Delsarte–Yudin bounds for 128 particles on the sphere S⁶ with the Yukawa repulsion exp(−4r)/r

N = 128 classical particles lie on the unit sphere in ℝ⁷, and r is the chord between two. The energy E sums exp(−4r)/r over all 8128 pairs, and E₀ is its minimum.

Bounds are rounded outwards (lower ones down, upper ones up). Gaps come from the printed bounds.

Write exp(−4r)/r as f(t), with t = x·y = 1 − r²/2. The zonal polynomials of S⁶ are P₁ = t, P₂ = (7t² − 1)/6, P₃ = (3t³ − t)/2, P₄ = (33t⁴ − 18t² + 1)/16, P₅ = (143t⁵ − 110t³ + 15t)/48, P₆ = (143t⁶ − 143t⁴ + 33t² − 1)/32, P₇ = (221t⁷ − 273t⁵ + 91t³ − 7t)/32, … By the addition theorem, each structure factor S_k = 1 + (1/64) Σ_pairs P_k(t) is a sum of squares. For h = Σ c_k P_k,
E = 8192 c₀ − 64 h(1) + Σ_pairs (f − h) + 64 Σ_(k≥1) c_k S_k,
so E₀ ≥ 8192 c₀ − 64 h(1) if h ≤ f and c₁, c₂, … ≥ 0.

Where should h touch f? The uniform moments are ⟨t^j⟩ = 0, 1/7, 0, 1/21, 0, 5/231, 0, … If S₁ to S_m vanished, a particle's 127 partners would have Σ t^j = 128⟨t^j⟩ − 1 = −1, 121/7, −1, 107/21, −1, 409/231, −1, … up to j = m. Rule m, the Gauss or Radau quadrature for these sums, puts w partners at each root t of a polynomial. As f's derivatives are nonnegative, its Hermite interpolant there is an h ≤ f. Each has c_k ≥ 0, and proves E₀ ≥ 64 Σ w f. The last column is the rule's own 1 + Σ w P_(m+1)(t), which no real configuration can make negative. All entries are calculated from the unrounded t and w.
m | polynomial | t (w) | f(t) | lower bound | S_(m+1)
1 | 127t + 1 | −0.008 (127) | 0.002407 | 19.5 | −20
2 | (t + 1)(147t − 19) | −1 (15.42), 0.129 (111.58) | 0.0001677, 0.003864 | 27.7 | −21
3 | 140t² + 7t − 19 | −0.394 (60.55), 0.344 (66.45) | 0.0007524, 0.008947 | 40.96 | −5.6
4 | (t + 1)(171t² − 24t − 19) | −1 (3.22), −0.270 (71.38), 0.411 (52.4) | 0.0001677, 0.001068, 0.01198 | 45.10 | −5.1
5 | 279t³ + 63t² − 79t − 7 | −0.618 (21.44), −0.085 (67.82), 0.477 (37.74) | 0.0004167, 0.001874, 0.01638 | 48.279 | −0.57
6 | (t + 1)(297t³ + 45t² − 81t − 5) | −1 (0.42), −0.575 (24.62), −0.061 (65.71), 0.484 (36.26) | 0.0001677, 0.0004653, 0.002027, 0.01691 | 48.510 | 2.1
At m = 7, 66t⁴ + 231t³ + 27t² − 63t − 5 has a root outside (−1, 1). Rule 6 has S₈ = 3.6, S₉ = −0.77, S₁₀ = 0.11, S₁₁ = 1.2, S₁₂ = 1.7.

For an explicit h of degree 6, round the nodes to −1, −0.6, −0.6, −0.1, −0.1, 0.5, 0.5 (doubled where h is tangent). Calculated unrounded and shown to 7 decimals, f's divided differences are
order 0: 0.0001677, 0.0004364, 0.0004364, 0.0017871, 0.0017871, 0.0183156, 0.0183156
order 1: 0.0006716, 0.0011121, 0.0027013, 0.0056316, 0.0275476, 0.0915782
order 2: 0.0011013, 0.0031784, 0.0058606, 0.0365267, 0.1067176
order 3: 0.0023079, 0.0053643, 0.0278783, 0.1169848
order 4: 0.0033961, 0.0204673, 0.0810059
order 5: 0.0113808, 0.0550351
order 6: 0.0291029
h = 0.0001677 + 0.0006716(t + 1) + 0.0011013(t + 1)(t + 0.6) + 0.0023079(t + 1)(t + 0.6)² + 0.0033961(t + 1)(t + 0.6)²(t + 0.1) + 0.0113808(t + 1)(t + 0.6)²(t + 0.1)² + 0.0291029(t + 1)(t + 0.6)²(t + 0.1)²(t − 0.5)
= 0.0024418 + 0.0076134t + 0.0125726t² + 0.0239432t³ + 0.0542833t⁴ + 0.0666763t⁵ + 0.0291029t⁶
= 0.0074528 + 0.0256969 P₁ + 0.0440057 P₂ + 0.0501551 P₃ + 0.0404297 P₄ + 0.0223808 P₅ + 0.0065125 P₆.
Here f − h = (t + 1)(t + 0.6)²(t + 0.1)²(t − 0.5)² f⁽⁷⁾(ξ)/5040 ≥ 0, h(1) = 0.1966335 and E₀ ≥ 48.46.

Rule 6 violates S₉ ≥ 0. Linear programs go further, with h ≤ f proved in interval arithmetic.
degree | k > 6 held at S_k ≈ 0 | nearest shells t (w) with w ≥ 0.01, uncertified | lower bound | next S_k ≤ −0.002 (k ≤ 22) | seconds
9 | 9 | −0.55 (24.74), −0.055 (64.7), 0.485 (36.02) | 48.534 | S₁₀ = −0.57 | 0.06
10 | 9, 10 | −0.44 (17.55), −0.043 (61.84), 0.486 (35.68) | 48.562 | – | 0.07

The best of 687 numerical descents has, numerically, 21 kinds of site, with t from −0.998 to 0.575. Its verified energy gives 48.562 ≤ E₀ ≤ 49.012. Random positions average 75.68, so the correlation energy (the amount that the upper bound saves) is 26.67. Relative to the correlation energy, the gap is 111% at degree 1, 80% at 2, 30% at 3, 15% at 4, 2.7% at 5, 1.9% at 6, 1.8% at 9 and 1.7% at 10.

Of the remaining gap of 0.450, Σ (f − h) supplies 23.4% (all shares are uncertified, and from unrounded values). Here the trial's pairs are assigned to the relaxed optimum's nearest shell in t:
r | partners, relaxed | partners, trial | share of gap
1.014 | 35.7 | 35.28 | 19.2%
1.444 | 61.8 | 64.48 | 3.5%
1.697 | 17.5 | 19.64 | 0.3%
1.824 | 11.8 | 7.27 | 0.3%
2.000 | 0.18 | 0.33 | 0.1%
The S_k supply 76.6%. Forbidding P_k at degree 10 adds the last column to the relative gap. A 0 means zero within the solvers' tolerance.
k | c_k | relaxed S_k | trial S_k | share of gap | loss
1 | 0.0255 | 0 | 3.0×10⁻⁵ | under 0.1% | 162%
2 | 0.0433 | 0 | 0.0011 | 0.7% | 99%
3 | 0.0489 | 0 | 0.0027 | 1.9% | 68%
4 | 0.0393 | 0 | 0.0084 | 4.7% | 25%
5 | 0.0219 | 0 | 0.095 | 29.7% | 11%
6 | 0.00659 | 0 | 0.34 | 32.0% | 0.37%
7 | 0 | 2.3 | 1.7 | 0% | 0
8 | 0 | 2.8 | 2.9 | 0% | 0
9 | 0.00132 | 0 | 0.22 | 4.2% | 0.20%
10 | 0.00114 | 0 | 0.21 | 3.4% | 0.10%

No slack term can exceed the gap, so a ground state has every r ≥ 0.37 (by interval bounds on the last f − h; the trial's least is 0.922) and S₁ ≤ 0.450/(64c₁) ≤ 0.28, or |Σx| ≤ 6.0.